Two-electron density-matrix bounds for SbH₄⁺ with Sb–H1 at 3.3 Å, (8e, 8o)

The model geometry is Td, with these bond lengths in Å: each Sb–H 1.67. From there Sb–H1 is set to 3.3 Å, the pieces moving rigidly. H is the Coulomb Hamiltonian of 8 electrons in the 8 natural orbitals of a ¹A′ CASSCF/def2-SVP (core potential on Sb) solution, with 9 inner orbitals (6 a′, 3 a″) kept full. This finite model is defined by its integrals in double precision, and its lower bounds say nothing about the continuum.

Orbitals (Cs labels; main atomic weights):
1 (a′): σ(Sb–H); Sb 5s 62%, H2/H3/H4 1s 34%
2 (a′): σ(Sb–H2); Sb 5p 44%, H2 1s 35%
3 (a″): σ(Sb–H3, Sb–H4); H3/H4 1s 53%, Sb 5p 44%
4 (a′): σ(Sb–H1); H1 1s 45%, Sb 5p 44%
5 (a′): σ*(Sb–H1); H1 1s 54%, Sb 5p 33%
6 (a′): σ*(Sb–H); H2/H3/H4 1s 54%, Sb 5s 23%
7 (a′): σ*(Sb–H2); Sb 5p 51%, H2 1s 30%
8 (a″): σ*(Sb–H3, Sb–H4); Sb 5p 51%, H3/H4 1s 45%

The determinant Φ with occupations |22220000⟩ lies at −241.0719 hartree. E is H's lowest singlet eigenvalue, in millihartree (mEh) from there, and −E will be called the correlation energy. How closely does each positivity condition bound E, and what does it forbid?

Energy bounds are rounded outwards (lower ones down, upper ones up). The gaps and percentages that follow come from the printed numbers, and are rounded down where marked ≥.

⟨H⟩ is linear in the one- and two-electron density matrices (the moments), so its minimum under conditions that every state obeys is a lower bound, here certified in interval arithmetic. The minimizing moments are called the optimum. With annihilators a, occupations n = a†a and their total N, ⟨B†B⟩ ≥ 0 for any linear combination B of monomials aa (D), a†a† (Q) or a†a (G). For aaa (T1) or a†aa (T2), the three-electron terms cancel in ⟨B†B + BB†⟩ ≥ 0. The moments are spin-invariant, and obey the sum rules ⟨X(N − 8)⟩ = ⟨XS_z⟩ = 0 for X = 1 or a†a. So the 8 electrons form 10 singlet and 18 triplet pairs, as do the 8 holes. The 616 distinct moments fill blocks of these sizes.
operators | A′ | A″
D, Q, spin 0 | 24 | 12
D, Q, spin 1 | 16 | 12
G, spin 0 | 40 | 24
G, spin 1 | 40 | 24
T1, spin 1/2 | 94 | 74
T1, spin 3/2 | 26 | 30
T2, spin 1/2 | 288 | 224
T2, spin 3/2 | 120 | 104

H couples Φ by V = 158 mEh to a function with occupations |22202000⟩ that lies Δ = 151 above it, so those two alone reach about Δ/2 − √(V² + Δ²/4) = −100. Full CI (924 ¹A′ functions) gives a state Ψ with the leading weights |22220000⟩ 0.684, |22202000⟩ 0.269, |20220020⟩ 0.0030, |22020002⟩ 0.0030, |21120101⟩ 0.0027, |11220110⟩ 0.0026 and occupations 1.984, 1.962, 1.962, 1.434, 0.568, 0.037, 0.026, 0.026. Ψ proves E ≤ −152.515 and is numerically exact, so a lower bound's gap to that is its own slack. Among cheaper upper bounds, CISD (87 functions) gives −135.0, CISDT (299 functions) gives −138.0 and CISDTQ (625 functions) gives −152.03.

In the ladder, Pauli caps each spin orbital at one electron. An eigenvalue is the least value of a condition's mean square over B with coefficients of norm 1, and the last column has those below −10⁻⁵ of the next two conditions, at each optimum.
conditions | E ≥ | gap | gap over −E | seconds | eigenvalues
D | −2558 | 2405.485 | 1577% | 0.1 | Q −1.8, G −5.3
D+Pauli | −1690 | 1537.485 | 1008% | 0.1 | Q −1.0, G −2.9
DQ | −246.1 | 93.585 | 61% | 0.2 | G −0.47, T1 −0.18
DG | −174.6 | 22.085 | 14% | 0.3 | Q −0.078, T1 −0.077
DQG | −167.62 | 15.105 | 9.9% | 0.4 | T1 −0.015, T2 −0.026
DQG+T1 | −156.01 | 3.495 | 2.3% | 0.7 | T2 −0.0027
DQG+T2 | −152.796 | 0.281 | 0.18% | 5.1 | T1 −0.00006
DQG+T1+T2 | −152.791 | 0.276 | 0.18% | 4.8 | –

D alone lets orbital 1 [σ(Sb–H)] hold 3.73 electrons, and Pauli closes 36% of the D gap.

The D+Pauli optimum violates Q, for example on orbital 1 [σ(Sb–H)]. For B = a†₁↑a†₁↓, B†B = (1−n₁↑)(1−n₁↓) = 1 − n₁↑ − n₁↓ + n₁↑n₁↓ has the mean 0.002 in Ψ, but −0.627 in that optimum. In all, Q closes 94% of the D+Pauli gap. Imposing this inequality alone gives E ≥ −1681, or 0.6% of the gain from Q.

The DQ optimum violates G, for example on orbitals 1 [σ(Sb–H)], 4 [σ(Sb–H1)], 5 [σ*(Sb–H1)] and 6 [σ*(Sb–H)]. Take B₁ = a†₅↑a₄↑, B₂ = a†₄↓a₅↓ and B₃ = a†₁↑a₆↑.
rounded mean of | Ψ | DQ
B₁†B₁ = n₄↑(1−n₅↑) = n₄↑ − n₄↑n₅↑ | 0.713 | 0.627
B₂†B₂ = (1−n₄↓)n₅↓ = n₅↓ − n₄↓n₅↓ | 0.281 | 0.316
B₃†B₃ = (1−n₁↑)n₆↑ = n₆↑ − n₁↑n₆↑ | 0.004 | 0.023
B₁†B₂ = a†₄↑a₅↑a†₄↓a₅↓ = a†₄↑a†₄↓a₅↓a₅↑ | −0.445 | −0.329
B₁†B₃ = a†₄↑a₅↑a†₁↑a₆↑ = −a†₁↑a†₄↑a₆↑a₅↑ | −0.001 | −0.110
B₂†B₃ = a†₅↓a₄↓a†₁↑a₆↑ = −a†₁↑a†₅↓a₆↑a₄↓ | 0.001 | −0.066
For B = B₁ + B₂ + 2B₃, the last column gives ⟨B†B⟩ = 0.627 + 0.316 + 4×0.023 − 2×0.329 − 4×0.110 − 4×0.066 = −0.327, against 0.120 in Ψ. In all, G closes 84% of the DQ gap. Imposing this 3×3 block alone gives E ≥ −244.6, or 1.9% of the gain from G. All of G on these 4 orbitals gives E ≥ −230.6, or 20% of that gain.

The DG optimum violates Q, for example on orbitals 1 [σ(Sb–H)], 4 [σ(Sb–H1)] and 5 [σ*(Sb–H1)]. Take B₁ = a†₁↑a†₁↓ and B₂ = a†₄↑a†₅↓.
rounded mean of | Ψ | DG
B₁†B₁ = (1−n₁↑)(1−n₁↓) = 1 − n₁↑ − n₁↓ + n₁↑n₁↓ | 0.002 | 0.015
B₂†B₂ = (1−n₄↑)(1−n₅↓) = 1 − n₄↑ − n₅↓ + n₄↑n₅↓ | 0.002 | 0.001
B₁†B₂ = a₁↓a₁↑a†₄↑a†₅↓ = a†₄↑a†₅↓a₁↓a₁↑ | 0.000 | −0.027
In the last column the cross term's size exceeds the Cauchy–Schwarz limit √(0.015×0.001) = 0.004. For B = B₁ + B₂, ⟨B†B⟩ = 0.015 + 0.001 − 2×0.027 = −0.038, against 0.004 in Ψ. In all, Q closes 32% of the DG gap. Imposing this 2×2 block alone gives E ≥ −174.2, or 5.7% of the gain from Q. All of Q on these 3 orbitals gives E ≥ −173.1, or 21% of that gain.

The DQG optimum violates T1, for example on orbitals 1 [σ(Sb–H)], 5 [σ*(Sb–H1)], 6 [σ*(Sb–H)] and 7 [σ*(Sb–H2)]. Take B₁ = a₇↑a₅↓a₁↑ and B₂ = a₇↑a₆↓a₁↑ (braces are anticommutators).
rounded mean of | Ψ | DQG
{B₁†, B₁} = n₁↑n₅↓n₇↑ + (1−n₁↑)(1−n₅↓)(1−n₇↑) = 1 − n₁↑ − n₅↓ − n₇↑ + n₁↑n₅↓ + n₁↑n₇↑ + n₅↓n₇↑ | 0.0079 | 0.0027
{B₂†, B₂} = n₁↑n₆↓n₇↑ + (1−n₁↑)(1−n₆↓)(1−n₇↑) | 0.0073 | 0.0007
{B₁†, B₂} = [n₁↑n₇↑ − (1−n₁↑)(1−n₇↑)]a†₅↓a₆↓ = −(1 − n₁↑ − n₇↑)a†₅↓a₆↓ | 0.0008 | 0.0046
In the last column the cross term's size exceeds the Cauchy–Schwarz limit √(0.0027×0.0007) = 0.0014. For B = B₁ − B₂, ⟨B†B + BB†⟩ = 0.0027 + 0.0007 − 2×0.0046 = −0.0058, against 0.0136 in Ψ. In all, T1 closes 77% of the DQG gap. Imposing this 2×2 block alone gives E ≥ −167.59, or 0.3% of the gain from T1. All of T1 on these 4 orbitals gives E ≥ −167.51, or 0.9% of that gain.

The DQG optimum violates T2, for example on orbitals 1 [σ(Sb–H)], 2 [σ(Sb–H2)] and 3 [σ(Sb–H3, Sb–H4)]. For B = a†₁↓a₃↑a₂↑, {B†, B} = (1−n₁↓)n₂↑n₃↑ + n₁↓(1−n₂↑)(1−n₃↑) = n₁↓ − n₁↓n₂↑ − n₁↓n₃↑ + n₂↑n₃↑ has the mean 0.003 in Ψ, but −0.003 in that optimum. In all, T2 closes 98% of the DQG gap. Imposing this inequality alone gives E ≥ −167.59, or 0.2% of the gain from T2. All of T2 on these 3 orbitals gives E ≥ −167.40, or 1.5% of that gain.

The DQG+T1 optimum violates T2, for example on orbitals 4 [σ(Sb–H1)], 5 [σ*(Sb–H1)], 6 [σ*(Sb–H)], 7 [σ*(Sb–H2)] and 8 [σ*(Sb–H3, Sb–H4)]. Take B₁ = a†₆↓a₆↑a₅↑, B₂ = a†₇↓a₇↑a₅↑, B₃ = a†₈↓a₈↑a₅↑ and B₄ = a†₅↓a₅↑a₄↑.
rounded mean of | Ψ | DQG+T1
{B₁†, B₁} = n₅↑n₆↑(1−n₆↓) + (1−n₅↑)(1−n₆↑)n₆↓ = n₆↓ + n₅↑n₆↑ − n₅↑n₆↓ − n₆↑n₆↓ | 0.00935 | 0.00800
{B₂†, B₂} = n₅↑n₇↑(1−n₇↓) + (1−n₅↑)(1−n₇↑)n₇↓ | 0.00628 | 0.00549
{B₃†, B₃} = n₅↑n₈↑(1−n₈↓) + (1−n₅↑)(1−n₈↑)n₈↓ | 0.00628 | 0.00549
{B₄†, B₄} = n₄↑n₅↑(1−n₅↓) + (1−n₄↑)(1−n₅↑)n₅↓ | 0.00326 | 0.00349
{B₁†, B₂} = [n₅↑ + (1−n₅↑)]a†₆↑a†₇↓a₇↑a₆↓ = a†₆↑a†₇↓a₇↑a₆↓ | −0.00433 | −0.00388
{B₁†, B₃} = [n₅↑ + (1−n₅↑)]a†₆↑a†₈↓a₈↑a₆↓ = a†₆↑a†₈↓a₈↑a₆↓ | −0.00433 | −0.00388
{B₁†, B₄} = −[n₅↑ + (1−n₅↑)]a†₅↓a†₆↑a₆↓a₄↑ = −a†₅↓a†₆↑a₆↓a₄↑ | −0.00036 | −0.00093
{B₂†, B₃} = [n₅↑ + (1−n₅↑)]a†₇↑a†₈↓a₈↑a₇↓ = a†₇↑a†₈↓a₈↑a₇↓ | −0.00148 | −0.00174
{B₂†, B₄} = −[n₅↑ + (1−n₅↑)]a†₅↓a†₇↑a₇↓a₄↑ = −a†₅↓a†₇↑a₇↓a₄↑ | −0.00058 | −0.00025
{B₃†, B₄} = −[n₅↑ + (1−n₅↑)]a†₅↓a†₈↑a₈↓a₄↑ = −a†₅↓a†₈↑a₈↓a₄↑ | −0.00058 | −0.00025
For B = 2B₁ + 2B₂ + 2B₃ + B₄, the last column gives ⟨B†B + BB†⟩ = 4×0.00800 + 4×0.00549 + 4×0.00549 + 0.00349 − 8×0.00388 − 8×0.00388 − 4×0.00093 − 8×0.00174 − 4×0.00025 − 4×0.00025 = −0.00231, against 0.00370 in Ψ. In all, T2 closes 92% of the DQG+T1 gap. Imposing this 4×4 block alone gains next to nothing. All of T2 on these 5 orbitals gives E ≥ −155.99, or 0.6% of the gain from T2.

The optima's moments, here and above, are uncertified. In this selection, n with no arrow counts both spins, and S is an orbital's spin.
rounded mean of | Ψ | DQG+T1+T2 | DQG+T1 | DQG | DQ
n₁ | 1.984 | 1.984 | 1.983 | 1.968 | 1.919
n₂, n₃ | 1.962 | 1.962 | 1.959 | 1.958 | 1.843
n₄ | 1.434 | 1.433 | 1.434 | 1.437 | 1.350
n₅ | 0.568 | 0.569 | 0.570 | 0.567 | 0.728
n₆ | 0.037 | 0.038 | 0.040 | 0.042 | 0.157
n₇, n₈ | 0.026 | 0.026 | 0.028 | 0.034 | 0.079
a†₅↑a†₅↓a₄↓a₄↑ | −0.445 | −0.445 | −0.444 | −0.446 | −0.329
a†₇↑a†₇↓a₂↓a₂↑ | −0.066 | −0.066 | −0.068 | −0.076 | −0.141
a†₆↑a†₆↓a₂↓a₂↑ | −0.056 | −0.056 | −0.056 | −0.064 | −0.078
S₆·S₇ | −0.007 | −0.007 | −0.006 | −0.001 | 0.015
S₂·S₃ | −0.005 | −0.005 | −0.004 | −0.004 | 0.028

So −152.791 ≤ E ≤ −152.515. CISD provably holds at least 135.0/167.62 ≥ 80.5% of the correlation energy by DQG, and 135.0/152.791 ≥ 88.3% by DQG+T1+T2.